CO₂²¹⁺ as a scalene triangle: a lower bound from the local energy of a combination of Slater functions

An electron moves around these fixed nuclei, with positions (x, y, z) in bohr:
  1: charge 6 at (−0.43, 0.06, 0)
  2: charge 8 at (−0.09, −0.09, 0)
  3: charge 8 at (0.27, 0.06, 0)
E is the ground-state energy. In atomic units, without the constant repulsion between the nuclei, H = −∇²/2 + V, where V is the sum over the nuclei of −(charge)/(distance from the nucleus). Write Δ for ∇².
A variational calculation with many Gaussians gives E ≈ −70.702 (computed). The task is to prove a lower bound without a basis set.

Terms that are alike share a coefficient, and are written as sums:
  Σ is over all the nuclei
  Σ_A is over nucleus 1
  Σ_B is over nucleus 2
  Σ_C is over nucleus 3
  Σ_K is over the pair (1, 2), 0.37 apart
  Σ_L is over the pair (2, 3), 0.39 apart
  Σ_M is over the pair (1, 3), 0.70 apart
Inside a sum, a is the electron's distance from the first nucleus and b from the second. So |∇a| = 1 and Δa = 2/a, and c = ∇a·∇b is the cosine of the angle between the directions to the two nuclei. Also r² = x² + y² + z².

For a positive function P, which may have cusps but no kink across a surface, the local energy of φ = P is
  W = Hφ/φ = V − ΔP/(2P).
For any state ψ, integration by parts gives ⟨ψ|H − W|ψ⟩ = ∫|∇ψ − ψ∇φ/φ|²/2 ≥ 0, so E ≥ inf W (Barta's inequality). If P is a linear combination of fixed functions, W ≥ a given bound is one linear constraint on the coefficients for each point, so the best bound comes from linear programs, and needs no integrals. Only a few constraints are active. Adding a multiple of f to P changes W at the rate ((V − W)f − Δf/2)/P. The sum of these rates, weighted by the active constraints' Lagrange multipliers, is the rate at which the best bound starts to change, so it gives the coefficient's sign. The exception is an f that outgrows P far away, as a negative coefficient would then make P negative. Limits are for ε → 0⁺. Where W diverges, the constraint is that its leading coefficient is not negative, and the rates are those of that coefficient. The rates use the printed coefficients. Multipliers and optimized values are only computed. The multipliers add up to 1, apart from those where W diverges, and negligible ones are left out. “Proved” means that P > 0 and W ≥ the bound were verified for all configurations by interval arithmetic on boxes, with 1/r as a coordinate far away, and with each pole bounded through its coefficient. Proved bounds are rounded down, and the gaps and their percentages come from the bounds and E as printed.

Far away, W tends to −k²/2 if P falls off as exp(−kr), so the bound can only approach E if k ≤ √(−2E) ≈ 11.9. Start with equal orbitals on all the nuclei, P = Σ(exp(−10a)). At a nucleus, W has a pole with coefficient 10/P minus the charge. For one nucleus of each kind:
  nucleus 1: P ≈ 1.025, coefficient 3.756
  nucleus 2: P ≈ 1.045, coefficient 1.569
  nucleus 3: P ≈ 1.021, coefficient 1.794
No pole is negative, and E ≥ −93 is proved, which leaves a gap of 22 to the computed E. W is lowest at (0.08, 0, 0), 0.19 from nucleus 2, which is constraint (1).

Each new term comes from a scan of simple ones, with exponents and constants sized from the variational calculation. Every candidate in turn is added, with all the coefficients roughly optimized, and is set aside if that fails or makes them very large. One of the rest is picked by how close its bound comes to the computed E, with a penalty for a long formula. The other candidates shown are sampled afterwards, favouring those that gain, but leaving out any that beat it or nearly tie. Pairs of the candidates shown are tried too, though some may be skipped. A pair is kept only if it looks clearly better than those tried that include the term picked and have no tiny coefficient. These tries are reported only when they are adopted.

Round 1. About 130 candidates are tried for a term βf, including these:
  f = Σ_M(exp(−5a − 5b)), Δf = Σ_M((−10/a − 10/b + 50 + 50c) exp(−5a − 5b)).
  f = Σ_K(a exp(−10b)), Δf = Σ_K((2/a − 20a/b + 100a − 20c) exp(−10b)). It outgrows P far away, so β ≥ 0.
  f = Σ_M((b − a) exp(−10b)), Δf = Σ_M((−2/a + 2/b − 40 + 20a/b − 100a + 100b + 20c) exp(−10b)).
  f = Σ_A(a² exp(−15a)), Δf = Σ_A((6 − 90a + 225a²) exp(−15a)).
  f = Σ_M(exp(−7.5a − 7.5b)), Δf = Σ_M((−15/a − 15/b + 112.5(1 + c)) exp(−7.5a − 7.5b)).
  f = Σ_M((a + b)² exp(−5a − 5b)), Δf = Σ_M((4(a + b)/a − 10(a + b)²/a + 4(a + b)/b − 10(a + b)²/b + 4(1 + c) − 40(1 + c)(a + b) + 50(1 + c)(a + b)²) exp(−5a − 5b)). It outgrows P far away, so β ≥ 0.
With all the coefficients optimized again:
  f | rate at (1) | best β | bound
  Σ_M(exp(−5a − 5b)) | 3.2 | 5.3 | −85.4
  Σ_K(a exp(−10b)) | 3.6 | 0.46 | −91.6
  Σ_M((b − a) exp(−10b)) | 7.6 | 0.76 | −88.0
  Σ_A(a² exp(−15a)) | −0.015 | −18 | −92.7
  Σ_M(exp(−7.5a − 7.5b)) | 0.77 | 38 | −83.7
  Σ_M((a + b)² exp(−5a − 5b)) | 0.74 | 11 | −89.0
Keep Σ_M(exp(−7.5a − 7.5b)), so that P = Σ(exp(−10a)) + β Σ_M(exp(−7.5a − 7.5b)).
With β = 40, E ≥ −83.9 is proved, which leaves a gap of 13.
At the optimum, the active constraint is:
  (1) (0.03, −0.08, 0), 0.12 from nucleus 2: multiplier 1

Round 2. About 120 candidates are tried for a term γf, including these:
  f = Σ_M((a + b)² exp(−5a − 5b)). It outgrows P far away, so γ ≥ 0.
  f = y exp(−15√(0.1 + r²)), Δf = (225r²y/(0.1 + r²) + 15r²y/((0.1 + r²)√(0.1 + r²)) − 75y/√(0.1 + r²)) exp(−15√(0.1 + r²)).
  f = Σ_L(exp(−8a − 2b)), Δf = Σ_L((−16/a − 4/b + 68 + 32c) exp(−8a − 2b)).
  f = Σ_K((b − a) exp(−10b)), Δf = Σ_K((−2/a + 2/b − 40 + 20a/b − 100a + 100b + 20c) exp(−10b)).
  f = Σ_L((b − a) exp(−10b)), Δf = Σ_L((−2/a + 2/b − 40 + 20a/b − 100a + 100b + 20c) exp(−10b)).
  f = Σ_C(a exp(−10a)), Δf = Σ_C((2/a − 40 + 100a) exp(−10a)). It outgrows P far away, so γ ≥ 0.
With all the coefficients optimized again:
  f | rate at (1) | best γ | bound
  Σ_M((a + b)² exp(−5a − 5b)) | −0.29 | no gain (meaning under about 1% of what is left to gain)
  y exp(−15√(0.1 + r²)) | −0.095 | −57 | −81.3
  Σ_L(exp(−8a − 2b)) | 13 | 0.22 | −82.0
  Σ_K((b − a) exp(−10b)) | −5.2 | −0.11 | −83.3
  Σ_L((b − a) exp(−10b)) | 2.2 | 0.72 | −82.1
  Σ_C(a exp(−10a)) | −0.51 | no gain
Some of their pairs, including the one that looked best, as γf + δg:
  f | g | best γ, δ | bound
  y exp(−15√(0.1 + r²)) | Σ_K((b − a) exp(−10b)) | −53, 0.047 | −80.9
  Σ_K((b − a) exp(−10b)) | Σ_L((b − a) exp(−10b)) | 0.057, 0.99 | −81.8
  Σ_L(exp(−8a − 2b)) | Σ_K((b − a) exp(−10b)) | 0.99, 0.66 | −78.6
  y exp(−15√(0.1 + r²)) | Σ_L(exp(−8a − 2b)) | −56, −0.047 | −81.2
Keep Σ_L(exp(−8a − 2b)) and Σ_K((b − a) exp(−10b)), so that P = Σ(exp(−10a)) + β Σ_M(exp(−7.5a − 7.5b)) + γ Σ_L(exp(−8a − 2b)) + δ Σ_K((b − a) exp(−10b)).
With δ = 0.7, γ = 1 and β = 15, E ≥ −78.8 is proved, which leaves a gap of 8.1.
At the optimum, the active constraints are:
  (1) (−0.26, −0.09, 0), 0.17 from nucleus 2: multiplier 0.68
  (2) (0.16, −0.1, 0), 0.19 from nucleus 3: multiplier 0.32
  (3) (ε − 0.09, −0.09, 0), on nucleus 2: the coefficient of 1/ε in W, multiplier 3.8

Round 3. So far k = 10. Try other values in P = Σ(exp(−ka)) + β Σ_M(exp(−7.5a − 7.5b)) + γ Σ_L(exp(−0.8ka − 0.2kb)) + δ Σ_K((b − a) exp(−kb)), optimizing the coefficients for each:
  k = 8.5: −84.5
  k = 9.5: −79.6
  k = 10: −78.6
  k = 11: −80.2
So k stays at 10.

Round 4. About 120 candidates are tried for a term ηf, including these:
  f = Σ_L(a exp(−10b)), Δf = Σ_L((2/a − 20a/b + 100a − 20c) exp(−10b)). It outgrows P far away, so η ≥ 0.
  f = Σ_B(exp(−10a)/(0.2 + a)), Δf = Σ_B((−20/(a(0.2 + a)) + 100/(0.2 + a) − 2/(a(0.2 + a)²) + 20/(0.2 + a)² + 2/(0.2 + a)³) exp(−10a)).
  f = Σ_C(exp(−15a)), Δf = Σ_C((225 − 30/a) exp(−15a)).
  f = Σ_A(a exp(−30a)), Δf = Σ_A((2/a − 120 + 900a) exp(−30a)).
  f = Σ_A(a exp(−15a)), Δf = Σ_A((2/a − 60 + 225a) exp(−15a)).
With all the coefficients optimized again:
  f | rates at (1), (2), (3) | weighted sum | best η | bound
  Σ_L(a exp(−10b)) | −0.032, −4.3, −0.016 | −1.5 | no gain
  Σ_B(exp(−10a)/(0.2 + a)) | −23, −18, 27 | 81 | 0.090 | −76.8
  Σ_C(exp(−15a)) | −0.059, −6.4, −0.018 | −2.2 | −0.23 | −78.2
  Σ_A(a exp(−30a)) | −0.13, −0.0000071, −0.000033 | −0.089 | −13 | −77.7
  Σ_A(a exp(−15a)) | −0.17, −0.013, −0.0088 | −0.15 | −2.6 | −78.4
Keep Σ_B(exp(−10a)/(0.2 + a)), so that P = Σ(exp(−10a)) + β Σ_M(exp(−7.5a − 7.5b)) + γ Σ_L(exp(−8a − 2b)) + δ Σ_K((b − a) exp(−10b)) + η Σ_B(exp(−10a)/(0.2 + a)).
With η = 0.09, δ = 1.7, γ = 2.3 and β = 17, E ≥ −76.9 is proved, which leaves a gap of 6.2.

So far, P = Σ(exp(−10a)) + 17 Σ_M(exp(−7.5a − 7.5b)) + 2.3 Σ_L(exp(−8a − 2b)) + 1.7 Σ_K((b − a) exp(−10b)) + 0.09 Σ_B(exp(−10a)/(0.2 + a))
gives E ≥ −76.9. The gap is 8.8% of the binding energy, −E.

The search went further. Those steps are left out, as each gained little or was not proved, but they did lead to a better bound. The best one proved is E ≥ −76.2, which leaves a gap of 5.5, and comes from
  P = Σ(exp(−10a)) + 23 Σ_M(exp(−7.5a − 7.5b)) + 3.2 Σ_L(exp(−8a − 2b)) + 2 Σ_K((b − a) exp(−10b)) + 0.09 Σ_B(exp(−10a)/(0.2 + a)) − 0.7 exp(−10√(0.03 + r²)).